Gap of an XYZ ferromagnet at its factorizing field on the ruby lattice 3.4.6.4

Spins ½ sit on the ruby lattice 3.4.6.4 (each site has 2 hexagon bonds and 2 triangle bonds). H sums a term h over the bonds: P + (1/2)Q, where P projects on 3|↑↑⟩ − 5|↓↓⟩ and Q on the singlet. Bound the least nonzero level Δ in the limit of large tori.

All bounds are rounded outwards (lower ones down, upper ones up). The percentage width comes from the printed bounds.

In Pauli matrices, h = 3/8 − (47/136)XX′ + (13/136)YY′ + (1/8)ZZ′ − (2/17)(Z + Z′). The two uniform products of |↑⟩ ± (√15/5)|↓⟩ have zero energy, and overlap by 1/4 per site.

Upper bounds. Call one ground state's spin 0 and the orthogonal spin 1. Then h gives 01 the energy 47/68 and 11 the energy 2/17, with amplitude 13/68 for 01 ↔ 10 and −√15/17 for 01 ↔ 11. Waves of a few flips become orthogonal to both ground states on large tori. One flip spread evenly over all sites costs 4 × 15/17 = 60/17. The normalized uniform waves of one flip, two on hexagon bonds and two on triangle bonds have the matrix [[60/17,−2√15/17,−2√15/17], [−2√15/17,145/34,0], [−2√15/17,0,79/17]], whose lowest level gives Δ ≤ 3.20. The best one-flip Bloch wave found gives Δ ≤ 2.20. Bloch waves of all configurations within 1 move of one flip (18 per cell, 0.04 s) give 2.17, and 98.6% of the best one's weight is on single flips. Allowing up to 4 moves gains nothing in the first 3 digits.

Lower bounds come from H² ≥ γH. In H², products of disjoint bonds are ≥ 0, and adjacent ones obey {h,h′} ≥ −c(h + h′), with c set by the worse parity sector of three spins:
on ↓↑↑, ↑↓↑, ↑↑↓, ↓↓↓: h + h′ = [[35,−17,0,−30], [−17,34,−17,0], [0,−17,35,−30], [−30,0,−30,100]]/68, {h,h′} = [[612,−595,1189,−2010], [−595,578,−595,1020], [1189,−595,612,−2010], [−2010,1020,−2010,5000]]/4624, c = 0.2424 ≤ 0.243
Also (1/2)h ≤ h² ≤ h. So each bond is left with γ = 1/2 − 6 × 0.243 ≈ −0.96, which proves nothing.

Knabe's argument squares the star of bonds at each site, which counts each adjacent pair once and each h² twice. The star of 4 has gap ≥ 0.589 (a root of 4624x⁴ − 32504x³ + 75953x² − 67804x + 19680). Then each bond is left with γ = 0.589 + 0.589 − 1, and Δ ≥ 0.178.
The triangles of bonds have gap 69/68. Square each instead, correct the count of h², and pay c for the adjacent pairs left over. Then the weakest bonds, the hexagon ones, are left with γ = 1/2 − 6 × 0.243 ≈ −0.96, which proves nothing.

A semidefinite program instead splits H² − γH, sharing out its nearby products and each P and Q among clusters so that every cluster's operator is ≥ 0:
clusters added | shapes so far | unknown weights | Δ ≥ | seconds
three connected sites | 4 | 12 | fails (≈ −0.34) | 0.02
a site with its neighbours and all their mutual bonds | 5 | 24 | 0.495 | 0.07
loops of 3, 4 and 6 sites | 7 | 36 | 1.19 | 0.1
all connected sets of 4 | 16 | 113 | 1.19 | 0.2
all connected sets of 5 | 42 | 484 | 1.30 | 0.9
Without the products of disjoint bonds, the last row would give 0.492.

So 1.30 ≤ Δ ≤ 2.17, a width of 40% of the upper bound.